The order of the levels of a one-electron model of Er¹⁴⁺

In the continuum in three dimensions, H = −½∇² + V(r) in atomic units, with V(r) = −(15 + 53/(1 + 4.7(e^(1.4r) − 1)))/r. The parameters are round model values. A level's label starts with its number of radial nodes plus ℓ + 1. In what order do the bound levels come, as 54 spin-½ particles fill them, and how short a proof does each step have?

Bounds are rounded outwards (lower ones down, upper ones up), and each staircase's heights away from the curve that it bounds, sometimes with an extra margin. Gaps between levels come from the printed numbers.

At a fixed energy ε, w = √r times the radial function obeys w″ = Qw in the variable ln r, with Q = (ℓ + ½)² + 2r²(V − ε). By Sturm's theorem its zeros count the sector's levels below ε, and raising Q can only remove zeros. So a staircase above Q can prove that one level is below ε, and a staircase below Q that the next is above. The table lists consecutive levels from a validated integration, leaving out the deepest, with the running number of states. It then gives the gap to the next level, between the middles of their intervals and relative to the lower one's binding energy, a separating ε, and the fewest steps found for the two staircases, with at most 60 each and round radii.

level | E between | states | gap | ε | steps
3s | −95.69 and −95.68 | 12 | 6.4% | – | none found
3p | −89.52 and −89.51 | 18 | 13% | −81 | 35 + 35
3d | −77.79 and −77.78 | 28 | 57% | −64 | 10 + 8
4s | −33.47 and −33.46 | 30 | 7.9% | – | none found
4p | −30.82 and −30.81 | 36 | 16% | −28 | 48 + 32
4d | −25.97 and −25.96 | 46 | 23% | −22 | 17 + 9
4f | −19.87 and −19.86 | 60 | 27% | −18 | 15 + 26
5s | −14.45 and −14.44 | 62 | 7.9% | – | none found
5p | −13.31 and −13.30 | 68 | 15% | – | none found
5d | −11.28 and −11.27 | 78 | – | – | –
In this model the 54 particles leave six places free in 4f.

Three of these pairs of staircases are written out below. On a step of height ±k², let a be k times its length in ln r. Then y = w′/w becomes k(y + k tanh a)/(k + y tanh a) for +k², and k(y − k tan a)/(k + y tan a) for −k². A finite first step starts w at y = k, and the last step adds a zero if it's entered with y < −k. A wall is an infinitely high step, which starts w at zero or ends the count. Each row gives the radius where a step ends, its height (proved in interval arithmetic), a, the new y and the zeros so far. The proof itself uses unrounded a and y.

For 3d < −64, Q = 6.25 − 30r + 128r² − 1060r/(47e^(1.4r) − 37), and a staircase above Q must give at least one zero:
r | height | a | y | zeros
0.043 | 6.26 | – | 2.502 | 0
0.067 | 1.67 | 0.5731 | 1.584 | 0
0.088 | −0.04 | 0.05453 | 1.098 | 0
0.11 | −1.17 | 0.2414 | 0.6656 | 0
0.135 | −2.04 | 0.2925 | 0.2065 | 0
0.225 | −2.7 | 0.8394 | −1.425 | 0
0.28 | −1.23 | 0.2425 | −2.491 | 0
0.35 | 2.09 | 0.3226 | −4.410 | 0
0.51 | 15.08 | 1.462 | 46.37 | 1
∞ | wall | – | – | 1

For 4s > −64, Q = 0.25 − 30r + 128r² − 1060r/(47e^(1.4r) − 37), and a staircase below Q must give at most three zeros:
r | height | a | y | zeros
0.00125 | 0.08 | – | 0.2828 | 0
0.0035 | −0.22 | 0.4829 | 0.02804 | 0
0.0068 | −0.64 | 0.5313 | −0.4332 | 0
0.0135 | −1.45 | 0.8258 | −2.851 | 0
0.05 | −4.89 | 2.895 | −1.733 | 1
0.34 | −9.14 | 5.795 | −0.09894 | 3
0.46 | −4.48 | 0.6398 | −1.735 | 3
∞ | 4.24 | – | k ≈ 2.059 | 3

For 4d < −22, Q = 6.25 − 30r + 44r² − 1060r/(47e^(1.4r) − 37), and a staircase above Q must give at least two zeros:
r | height | a | y | zeros
0.038 | 6.26 | – | 2.502 | 0
0.058 | 1.97 | 0.5935 | 1.667 | 0
0.074 | 0.26 | 0.1242 | 1.232 | 0
0.089 | −0.91 | 0.1761 | 0.8639 | 0
0.105 | −1.88 | 0.2267 | 0.4782 | 0
0.12 | −2.79 | 0.2230 | 0.09329 | 0
0.14 | −3.55 | 0.2904 | −0.4630 | 0
0.165 | −4.44 | 0.3462 | −1.328 | 0
0.275 | −5.37 | 1.184 | 17.26 | 1
0.44 | −7.75 | 1.308 | 0.2861 | 1
0.51 | −6.77 | 0.3841 | −0.7330 | 1
0.58 | −5.27 | 0.2953 | −1.585 | 1
0.66 | −2.97 | 0.2227 | −2.495 | 1
0.75 | 0.34 | 0.07454 | −3.597 | 1
0.89 | 6.94 | 0.4509 | −5.871 | 1
1.2 | 27.7 | 1.573 | 44.33 | 2
∞ | wall | – | – | 2

For 4f > −22, Q = 12.25 − 30r + 44r² − 1060r/(47e^(1.4r) − 37), and a staircase below Q must give no zeros:
r | height | a | y | zeros
0.12 | 2.44 | – | 1.562 | 0
0.165 | 0.62 | 0.2508 | 1.180 | 0
0.205 | −0.54 | 0.1595 | 0.8440 | 0
0.255 | −1.5 | 0.2673 | 0.4279 | 0
0.48 | −2.21 | 0.9403 | −1.154 | 0
0.57 | −1.26 | 0.1929 | −1.718 | 0
0.68 | 0.47 | 0.1210 | −2.342 | 0
0.85 | 3.69 | 0.4286 | −3.088 | 0
∞ | 10.87 | – | k ≈ 3.297 | 0

For 4f < −18, Q = 12.25 − 30r + 36r² − 1060r/(47e^(1.4r) − 37), and a staircase above Q must give at least one zero:
r | height | a | y | zeros
0.093 | 12.26 | – | 3.501 | 0
0.14 | 3.81 | 0.7984 | 2.190 | 0
0.18 | 1.41 | 0.2984 | 1.651 | 0
0.215 | −0.11 | 0.05893 | 1.261 | 0
0.25 | −1.13 | 0.1603 | 0.9141 | 0
0.29 | −1.92 | 0.2057 | 0.5494 | 0
0.34 | −2.58 | 0.2555 | 0.1192 | 0
0.48 | −3.1 | 0.6072 | −1.054 | 0
0.55 | −2.39 | 0.2105 | −1.621 | 0
0.62 | −1.27 | 0.1350 | −2.204 | 0
0.71 | 0.74 | 0.1166 | −2.996 | 0
0.82 | 4.04 | 0.2895 | −4.187 | 0
0.99 | 10.89 | 0.6217 | −7.906 | 0
1.5 | 43.67 | 2.746 | 7.247 | 1
∞ | wall | – | – | 1

For 5s > −18, Q = 0.25 − 30r + 36r² − 1060r/(47e^(1.4r) − 37), and a staircase below Q must give at most four zeros:
r | height | a | y | zeros
0.00035 | 0.2 | – | 0.4472 | 0
0.00105 | 0.1 | 0.3474 | 0.3755 | 0
0.0025 | −0.1 | 0.2743 | 0.2147 | 0
0.0041 | −0.3 | 0.2710 | 0.05643 | 0
0.0056 | −0.5 | 0.2205 | −0.1002 | 0
0.0071 | −0.7 | 0.1986 | −0.2752 | 0
0.0088 | −0.9 | 0.2036 | −0.5012 | 0
0.011 | −1.2 | 0.2444 | −0.8741 | 0
0.0145 | −1.6 | 0.3494 | −1.784 | 0
0.019 | −2.1 | 0.3917 | −4.849 | 0
0.036 | −3.9 | 1.262 | 1.648 | 1
0.044 | −4.6 | 0.4304 | 0.4904 | 1
0.052 | −5.3 | 0.3846 | −0.4063 | 1
0.062 | −6.1 | 0.4344 | −1.681 | 1
0.077 | −7.2 | 0.5814 | −5.853 | 1
0.135 | −10.4 | 1.811 | 0.8708 | 2
0.165 | −11.6 | 0.6835 | −1.575 | 2
0.195 | −12.6 | 0.5930 | −5.659 | 2
0.65 | −15.4 | 4.725 | 2.650 | 4
0.74 | −12.7 | 0.4621 | 0.6385 | 4
0.82 | −10.5 | 0.3326 | −0.4503 | 4
0.92 | −8 | 0.3255 | −1.485 | 4
1 | −4.2 | 0.1709 | −2.101 | 4
1.15 | −0.7 | 0.1169 | −3.119 | 4
1.35 | 7.2 | 0.4302 | −3.842 | 4
∞ | 20.1 | – | k ≈ 4.483 | 4